23 free fermions in an octomino

· · A · · · ·
B C D E F G H

A to H are unit squares. Spinless fermions fill the lowest 23 levels λₙ of the continuum −∇² in their union, which has hard walls. Bound each level and the total energy. How sharp is Yang's inequality?

Bounds are rounded outwards (lower ones down, upper ones up). Gaps and percentages come from the printed bounds.

With area 8, the Li–Yau bound on the sum is 2π×23²/8 ≥ 415.4. Cutting the region into rectangles, and freeing each side that isn't entirely wall, lowers every level. A rectangle's levels are π² times the sum of (half-waves/length)² along x and y:

piece | size | hard on | levels/π²
A | 1×1 | left, right, top | 1 + (1/2)² = 5/4; 1 + (3/2)² = 13/4; 2² + (1/2)² = 17/4; too high: 2² + (3/2)² = 25/4
BC | 2×1 | left, bottom, top | (1/4)² + 1 = 17/16; (3/4)² + 1 = 25/16; (5/4)² + 1 = 41/16; (1/4)² + 2² = 65/16; (7/4)² + 1 = 65/16; too high: (3/4)² + 2² = 73/16
D | 1×1 | bottom | 0 + (1/2)² = 1/4; 1 + (1/2)² = 5/4; 0 + (3/2)² = 9/4; 1 + (3/2)² = 13/4; 2² + (1/2)² = 17/4; too high: 0 + (5/2)² = 25/4
EFGH | 4×1 | right, bottom, top | (1/8)² + 1 = 65/64; (3/8)² + 1 = 73/64; (5/8)² + 1 = 89/64; (7/8)² + 1 = 113/64; (9/8)² + 1 = 145/64; (11/8)² + 1 = 185/64; (13/8)² + 1 = 233/64; (1/8)² + 2² = 257/64; (3/8)² + 2² = 265/64; (5/8)² + 2² = 281/64; too high: (15/8)² + 1 = 289/64

Hard partitions raise every level:

piece | size | levels/π²
A | 1×1 | 1 + 1 = 2; 1 + 2² = 5; 2² + 1 = 5; too high: 2² + 2² = 8
BCDEFGH | 7×1 | (1/7)² + 1 = 50/49; (2/7)² + 1 = 53/49; (3/7)² + 1 = 58/49; (4/7)² + 1 = 65/49; (5/7)² + 1 = 74/49; (6/7)² + 1 = 85/49; 1 + 1 = 2; (8/7)² + 1 = 113/49; (9/7)² + 1 = 130/49; (10/7)² + 1 = 149/49; (11/7)² + 1 = 170/49; (12/7)² + 1 = 193/49; (1/7)² + 2² = 197/49; (2/7)² + 2² = 200/49; (3/7)² + 2² = 205/49; (4/7)² + 2² = 212/49; (13/7)² + 1 = 218/49; (5/7)² + 2² = 221/49; (6/7)² + 2² = 232/49; 1 + 2² = 5; 2² + 1 = 5; too high: (8/7)² + 2² = 260/49

Crouzeix–Raviart levels μₙ on triangles of diameter at most h give 1/λₙ ≤ 1/μₙ + (0.1893h)² (Liu). This proves λ₂₆ ≥ 53.4, which lets the Lehmann–Goerisch method turn 25 piecewise polynomial Ritz functions into lower bounds. Level by level, there are four lower bounds and two upper ones:

n | ≥ cut | ≥ enclosing 7×2 box | ≥ Liu | ≥ Lehmann | ≤ Ritz | ≤ partitioned
1 | 2.46 | 2.66 | 7.94 | 8.035 | 8.036 | 10.08
2 | 10.02 | 3.27 | 10.37 | 10.422 | 10.423 | 10.68
3 | 10.48 | 4.28 | 11.50 | 11.568 | 11.569 | 11.69
4 | 11.25 | 5.69 | 12.23 | 12.300 | 12.301 | 13.10
5 | 12.33 | 7.50 | 14.36 | 14.449 | 14.450 | 14.91
6 | 12.33 | 9.71 | 15.97 | 16.077 | 16.078 | 17.13
7 | 13.72 | 10.07 | 17.04 | 17.156 | 17.157 | 19.74
8 | 15.42 | 10.67 | 19.60 | 19.739 | 19.740 | 19.74
9 | 17.42 | 11.68 | 22.23 | 22.430 | 22.431 | 22.77
10 | 22.20 | 12.33 | 25.48 | 25.732 | 25.733 | 26.19
11 | 22.36 | 13.09 | 28.33 | 28.662 | 28.664 | 30.02
12 | 25.29 | 14.90 | 30.48 | 30.892 | 30.893 | 34.25
13 | 28.52 | 15.35 | 33.10 | 33.573 | 33.575 | 38.88
14 | 32.07 | 17.12 | 37.60 | 38.252 | 38.256 | 39.68
15 | 32.07 | 18.78 | 38.97 | 39.741 | 39.744 | 40.29
16 | 35.93 | 19.73 | 39.57 | 40.359 | 40.362 | 41.30
17 | 39.63 | 22.40 | 40.50 | 41.298 | 41.301 | 42.71
18 | 40.09 | 22.60 | 41.53 | 42.361 | 42.365 | 43.91
19 | 40.09 | 22.76 | 43.03 | 43.829 | 43.836 | 44.52
20 | 40.86 | 23.01 | 43.24 | 44.053 | 44.060 | 46.73
21 | 41.94 | 24.01 | 44.74 | 45.599 | 45.608 | 49.35
22 | 41.94 | 25.42 | 46.46 | 47.367 | 47.380 | 49.35
23 | 43.33 | 26.18 | 48.40 | 49.320 | 49.351 | 49.35

Below, bracketing sums the cut and partitioned columns, and the finer Liu row and the last row sum theirs. The other rows are separate runs. Rows with a polynomial degree use Lehmann–Goerisch and Ritz, on meshes that are plain or graded towards the re-entrant corners. Liu's totals are compared with the last upper bound.

method | size | total ≥ | total ≤ | gap/upper | time
bracketing | 4 and 2 pieces | 591 | 717 | 18% | –
Liu, h = 0.35 | 348 edges | 549.3 | – | 20% | 50 ms
Liu, h = 0.088 | 6000 edges | 672.6 | – | 1.6% | 0.8 s
degree 2 | 93 functions | no bound, as Ritz value 25 is 62.32 | 739.7 | – | 10 ms
degree 3 | 235 functions | 632 | 690 | 8.4% | 40 ms
degree 3, graded | 439 functions | 641 | 689 | 7.0% | 70 ms
degree 5, graded | 1871 functions | 683.214 | 683.313 | 0.014% | 0.2 s

In the plane, Yang's second inequality limits each level to three times the mean of those before it. For n = 2 to 23, the Ritz values make that at most 24.2, 27.7, 30.1, 31.8, 34.1, 36.5, 38.6, 41.2, 44.1, 47.4, 50.9, 54.4, 58.0, 62.0, 65.9, 69.3, 72.5, 75.6, 78.5, 81.2, 83.8, 86.5. It comes closest at n = 14, where Lehmann's bound is 66% of the limit.